¹³⁹Sn in the f7/2–p3/2–p1/2–h9/2–f5/2 shell model with a surface delta force, spin 11/2

¹³⁹Sn is modelled as seven neutrons outside an inert ¹³²Sn core, in the finite basis of the orbits 1f7/2, 2p3/2, 2p1/2, 0h9/2 and 1f5/2 at ε = 0, 0.9, 1.4, 1.6 and 2 MeV. They interact only through the surface delta force −4πA δ(Ω₁₂), with all radial integrals set to 1 and A = 0.12 MeV. Bound E, the lowest of the 17,034 levels with spin I = 11/2.

Bounds are rounded outwards (lower ones down, upper ones up). Gaps come from the printed numbers, and each set of other percentages is rounded to sum to 100%, counting any unlisted rest.

Some diagonal elements of the interaction V, in MeV:
f7/2–f7/2, J = 0, 2, 4, 6: −0.48, −0.11, −0.06, −0.03
f7/2–p3/2, J = 2…5: −0.25, 0, −0.08, 0
f7/2–p1/2, J = 3, 4: 0, −0.11
p3/2–p3/2, J = 0, 2: −0.24, −0.05
p3/2–p1/2, J = 1, 2: 0, −0.10
p1/2–p1/2, J = 0: −0.12
Between J = 0 pairs in f7/2, p3/2, p1/2, h9/2, f5/2, V ≈ [−0.48, −0.34, −0.24, −0.54, −0.42; −0.34, −0.24, −0.17, −0.38, −0.29; −0.24, −0.17, −0.12, −0.27, −0.21; −0.54, −0.38, −0.27, −0.60, −0.46; −0.42, −0.29, −0.21, −0.46, −0.36].

Average over all determinants of (f7/2)⁷. Pair counts times means of the unrounded V are 21·(−0.0686) for f7/2–f7/2. With Σε = 0, this centroid, taken without regard to spin, is −1.44.

H is the sum over 21 pairs of V + (ε₁ + ε₂)/6, whose lowest eigenvalues are at least −1.456 (J = 0), −0.934 (J = 2), −0.539 (J = 4) and −0.201 (J = 6). So E ≥ 21·(−1.456) ≥ −30.58. By Sasaki's bound one pair state holds at most (7 − 1)/2 = 3 pairs, so filling the multiplets gives E ≥ 3·(−1.456) + 15·(−0.934) + 3·(−0.539) ≥ −20.00.

Minimizing ⟨H⟩ over two-body density matrices that obey necessary conditions gives a lower bound. Coupled to good angular momentum, the matrix has 241 entries, with ⟨I²⟩ = 143/4 (which fixes the spin only on average). D, Q and G require ⟨O†O⟩ ≥ 0 for O = aa, a†a† and a†a, and T1 and T2 require ⟨O†O + OO†⟩ ≥ 0 for a†a†a† and a†a†a, in blocks labelled by the rank of O. Where a row's optimum clearly violates a block not yet imposed, one is named.
conditions | blocks, largest size | E ≥ | gap | violated eigenvalue | time
D | 9, 11 | −17.96 | 939% | G(1): −1.3 | 70 ms
DQ | 18, 11 | −17.96 | 939% | G(1): −1.3 | 0.1 s
DG | 19, 20 | −2.23 | 65% | Q(2): −0.028 | 0.3 s
DQG | 28, 20 | −2.22 | 64% | T2(3/2): −0.074 | 0.3 s
+T1 | 40, 65 | −2.21 | 64% | T2(3/2): −0.039 | 4 s
+T2 | 53, 204 | −1.95 | 49% | – | 51 s
From above, diagonalization (91,031 states, 12 s) gives −1.06. So −1.95 ≤ E ≤ −1.06 MeV, with the lower bound from the +T2 row, whose own certificate isn't printed. Gaps to that upper bound are shares of 1.80 MeV, the depth of V's lowest eigenvalue.

In the trial state, the DQG certificate's squares make up its gap of 1.16 MeV (G 82%, D 17%, Q 1%). Of its 10 G blocks, these matter most. Listed, from unrounded values, are the lowest eigenvalue at the DQ optimum, the MeV lost if the block is dropped, its squares' value in the trial state, and the main transitions in its leading square.
block | eigenvalue | loss | value | transitions
(1) | −1.28 | 0.92 | 0.15 | 66% h9/2→f7/2, 14% f5/2→p3/2, 4% p3/2→f5/2
(3) | −1.23 | 0.73 | 0.34 | 22% h9/2→h9/2, 12% f5/2→h9/2, 12% h9/2→p3/2
(2) | −1.20 | 0.19 | 0.14 | 30% h9/2→f7/2, 18% f5/2→f7/2, 17% f5/2→h9/2
(4) | −0.99 | 0.11 | 0.12 | 26% h9/2→f7/2, 19% f5/2→f7/2, 12% p1/2→f7/2
(5) | −0.99 | 0.096 | 0.16 | 19% h9/2→h9/2, 16% f5/2→h9/2, 14% f5/2→f5/2
(6) | −0.67 | 0.019 | 0.03 | 49% f5/2→f7/2, 43% h9/2→f7/2

The orbits' occupations (uncertified), and the number of pairs in the fullest J = 0 state:
optimum | f7/2 | p3/2 | p1/2 | h9/2 | f5/2 | pairs
DQ | 2.77 | 0.99 | 0.46 | 2.05 | 0.73 | 13.22
DQG | 6.14 | 0.29 | 0.08 | 0.36 | 0.14 | 1.34
+T1 | 6.09 | 0.30 | 0.08 | 0.39 | 0.14 | 1.39
+T2 | 6.15 | 0.31 | 0.06 | 0.37 | 0.11 | 1.20
diagonalization | 5.69 | 1.01 | 0.07 | 0.14 | 0.09 | 0.50

With ⟨H⟩ ≤ −1.06 added, the last rung proves that the lowest state has, on average, 4.04 to 6.84 nucleons in f7/2, 0.00 to 1.92 in p3/2, 0.00 to 0.98 in p1/2, 0.00 to 1.72 in h9/2 and 0.00 to 1.00 in f5/2. So f7/2 holds at least 0.16 fewer than the 7 of simple filling.